Seven spin-polarized electrons on Haldane's sphere at 2l = 17 with V₁ repulsion

N = 7 spin-polarized electrons share the 18 orbitals of one Landau level on a sphere, a finite shell with l = 17/2. That is one flux quantum below the value 2l = 3 N − 3 of Laughlin's ν = 1/3 state. With n_m the number of pairs of angular momentum 2l − m (m odd), and Haldane's pseudopotentials V_m as coefficients,
H = n₁.
Bound the ground-state energy E.

After allowing for any numerical error, bounds are rounded outwards (lower ones down, upper ones up). Gaps come from the printed numbers.

The 9 numbers n_m ≥ 0 sum to 21. Spread evenly over the pair states they give 4.53, the mean energy of all 31,824 states. The occupations 100001111000000110 of the L_z orbitals give E ≤ 2.09. An unrestricted determinant (90 ms) gives E ≤ 1.66. The best vector in 1,117 occupation states (30 ms) gives E ≤ 0.59. Gaps to the best upper bound are given as shares of the 3.94 gained below that mean.

Minimizing ⟨H⟩ over mean n_m, under conditions that every state obeys, bounds E from below. The rank-k density multipole has the square G_k = 7 + 2 Σ R_k(m) n_m ≥ 0, where the 6j symbol in R_k(m) = 18(−1)^m{17/2 17/2 17−m; 17/2 17/2 k} makes it a polynomial in x = (17 − m)(18 − m)/161.5 − 1: R₁ = x, R₂ = (969 x² + 6 x − 323)/640.
The G_k with k ≤ 12 leave the bound at the trivial 0. So does the full linear program, which leaves a gap of 15%.

For cubic O, O†O + OO† has no three-body part, so it constrains the n_m too. Its positivity for O = a†a†a† (T1: 21 blocks up to 3×3, 20 ms) leaves the bound as it is. Adding O = a†a†a (T2: 25 blocks up to 9×9, 50 ms) leaves the bound as it is. In all, 0.00 ≤ E ≤ 0.59. The lower bound doesn't even rule out a zero-energy state.

The mean n_m at each optimum, and the structure factor from all the unrounded n_m (uncertified):
m | x | spread evenly | linear program | best trial
1 | 0.68 | 4.53 | 0 | 0.58
3 | 0.30 | 3.98 | 8.65 | 7.21
5 | −0.03 | 3.43 | 4.73 | 3.84
7 | −0.32 | 2.88 | 0 | 2.47
9 | −0.55 | 2.33 | 0 | 2.45
11 | −0.74 | 1.78 | 5.42 | 2.14
13 | −0.88 | 1.24 | 2.20 | 1.46
15 | −0.96 | 0.69 | 0 | 0.72
17 | −1.00 | 0.14 | 0 | 0.13
G_k/7 for k = 1, …, 12, linear program: 0, 0.32, 0, 1.04, 2.64, 0.60, 0.88, 0.85, 0, 0.40, 0.36, 0.23.
Best trial: 0.03, 0.13, 0.47, 1.17, 1.59, 1.21, 0.80, 0.54, 0.42, 0.40, 0.48, 0.58.

With the same H and other fluxes:
2l | E ≥ | E ≤
15 | 0.91 | 1.43
16 | 0.36 | 0.99
17 | 0.00 | 0.59
18 | 0.00 | 0.01
The cusp E(16) + E(18) − 2E(17) lies between −0.82 and 1.00, which leaves its sign open.